Consistent marginals for the spin-(1, ½) XXZ chain with a field along z

Each cell n ∈ ℤ has spins aₙ and bₙ of lengths 1 and ½ (ħ = 1), and

H = Σₙ [aˣₙbˣₙ + aʸₙbʸₙ + bˣₙaˣₙ₊₁ + bʸₙaʸₙ₊₁ + 0.25 (aᶻₙbᶻₙ + bᶻₙaᶻₙ₊₁) − 0.75 (aᶻₙ + bᶻₙ)].

Bound the ground-state energy per cell, e, by requiring a cluster's density matrix to look translation invariant.

Gaps and percentages come from the printed, rounded numbers, unless stated otherwise.

On the consecutive sites a₁, b₁, a₂, b₂, a₃ (written a₁…a₃), sharing each term equally among its copies gives

K = (1/2) (aˣ₁bˣ₁ + aʸ₁bʸ₁ + aˣ₂bˣ₂ + aʸ₂bʸ₂ + bˣ₁aˣ₂ + bʸ₁aʸ₂ + bˣ₂aˣ₃ + bʸ₂aʸ₃) + (1/8) (aᶻ₁bᶻ₁ + aᶻ₂bᶻ₂ + bᶻ₁aᶻ₂ + bᶻ₂aᶻ₃) − (1/4) (aᶻ₁ + aᶻ₂ + aᶻ₃) − (3/8) (bᶻ₁ + bᶻ₂),

whose translates add up to H. The lowest sectors of K begin at −1.476 for total Sᶻ = 1 (22 states), −1.58040001 for 2 (13) and −1.353 for 3 (5). So e ≥ −1.58041 (bounds are verified and rounded outwards). Averaged over translations, the true state has the same reduced density matrix (marginal) on a₁b₁a₂ and a₂b₂a₃, and minimizing ⟨K⟩ under that condition raises the bound to −1.5140. To see what matters, each row below requires one more operator to have the same mean on all its copies in the cluster. Each was picked for its gain and simplicity, from up to 13 tried at that step.

operator | copies' means in the previous optimal density matrix | e ≥ | part of the full gain so far | lost if only this row is dropped (from unrounded values)
aᶻₙ | 0.74, 0.51, 0.74 | −1.5658 | 22% | 9%
aˣₙbˣₙ + aʸₙbʸₙ | −0.56, −0.44 | −1.5348 | 69% | 17%
bˣₙaˣₙ₊₁ + bʸₙaʸₙ₊₁ | −0.43, −0.53 | −1.5203 | 91% | 0.7%
{bₙ·aₙ, aₙ·aₙ₊₁} (anticommutator) | −1.165, −1.203 | −1.51961 | 92% | 3%
(aᶻₙ)²bᶻₙaᶻₙ₊₁ | −0.153, −0.133 | −1.5167 | 96% | 6%
aˣₙbˣₙ(aᶻₙ₊₁)² + aʸₙbʸₙ(aᶻₙ₊₁)² | −0.369, −0.387 | −1.5160 | 97% | 2%
bᶻₙ(aᶻₙ₊₁)² | −0.064, −0.078 | −1.5152 | 98% | 1%

The multipliers of these conditions add terms that cancel between translates. Rounded, they give the certificate

K′ = 0.04 (aˣ₁bˣ₁ + aʸ₁bʸ₁) + 0.96 (aˣ₂bˣ₂ + aʸ₂bʸ₂) + 0.6 (bˣ₁aˣ₂ + bʸ₁aʸ₂) + 0.4 (bˣ₂aˣ₃ + bʸ₂aʸ₃) + 0.125 aᶻ₁bᶻ₁ + 0.125 aᶻ₂bᶻ₂ + 0.125 bᶻ₁aᶻ₂ + 0.125 bᶻ₂aᶻ₃ − 0.1 aᶻ₁ − 0.49 aᶻ₂ − 0.16 aᶻ₃ − 0.375 bᶻ₁ − 0.375 bᶻ₂ + 0.08 {b₁·a₁, a₁·a₂} − 0.08 {b₂·a₂, a₂·a₃} − 0.38 (aᶻ₁)²bᶻ₁aᶻ₂ + 0.38 (aᶻ₂)²bᶻ₂aᶻ₃ + 0.2 [aˣ₁bˣ₁(aᶻ₂)² + aʸ₁bʸ₁(aᶻ₂)²] − 0.2 [aˣ₂bˣ₂(aᶻ₃)² + aʸ₂bʸ₂(aᶻ₃)²] + 0.12 bᶻ₁(aᶻ₂)² − 0.12 bᶻ₂(aᶻ₃)².

The lowest sectors of K′ begin at −1.460 for total Sᶻ = 0, −1.51784 for 1 and −1.515 for 2. So e ≥ −1.5179. The last row's −1.5152 uses the multipliers before rounding, and the full −1.5140 uses all the conditions, in separate certificates.

Matrix-product states of bond dimension χ give e ≤ −1.462 (χ = 2), −1.474 (χ = 4) and −1.477 (χ = 8 to 32). The best product state found has −1.281, so the correlation energy is about 0.196. The table's three lower bounds impose no condition, equal means for the terms of H, and equal marginals. The gap from the third to −1.477 is given relative to the correlation energy.

best cluster tried of each length | states | no condition | terms of H | marginals | gap | time
b₁a₂b₂ | 12 | −1.603 | −1.603 | −1.603 | 64% | 0.05 s
a₁…b₂ | 36 | −1.642 | −1.552 | −1.552 | 38% | 0.08 s
a₁…a₃ | 108 | −1.58041 | −1.5202 | −1.5140 | 19% | 0.1 s
a₁…b₃ | 216 | −1.575 | −1.508 | −1.506 | 15% | 0.2 s
a₁…a₄ | 648 | −1.557 | −1.500 | −1.492 | 7.7% | 2 s

Hence −1.492 ≤ e ≤ −1.477. The lower bound comes from the marginals on a₁…a₄, by a separate certificate that is not printed. On a₁…a₄, operators outside H close 35% of the gap left at −1.500.

uncertified mean (a selection) | optimum on 5 spins | on 7 | trial state
aˣₙbˣₙ + aʸₙbʸₙ | −0.507 | −0.519 | −0.511
bˣₙaˣₙ₊₁ + bʸₙaʸₙ₊₁ | −0.507 | −0.519 | −0.511
aᶻₙbᶻₙ | −0.103 | −0.122 | −0.130
bᶻₙaᶻₙ₊₁ | −0.103 | −0.122 | −0.130
aᶻₙ | 0.580 | 0.527 | 0.535
bᶻₙ | 0.019 | −0.002 | −0.015
{bₙ·aₙ, aₙ·aₙ₊₁} | −1.198 | −1.207 | −1.159
(aᶻₙ)²bᶻₙaᶻₙ₊₁ | −0.135 | −0.133 | −0.142

The optimum has entropy 0.76 bits on a₁…a₃ but 1.42 on a₁b₁a₂, a drop that no translation-invariant state can have. On a₁…a₄ the drop is 0.51 bits.

With coefficient g on O = aᶻₙ + bᶻₙ, equal marginals within a₁…b₃ and freshly optimized trial states with χ ≤ 16 give:

g | e ≥ | e ≤ | product state | gap | ⟨O⟩ at the optimum | in the trial state
−0.375 | −1.319 | −1.294 | −1.074 | 11% | 0.500 | 0.394
−0.75 | −1.506 | −1.477 | −1.281 | 15% | 0.500 | 0.520
−1.125 | −1.765 | −1.732 | −1.604 | 26% | 0.833 | 0.809
−1.5 | −2.101 | −2.083 | −2.032 | 35% | 1.081 | 1.070
−2.25 | −3.125001 | −3.124999 | −3.125000 | too little correlation energy | 1.500 | 1.500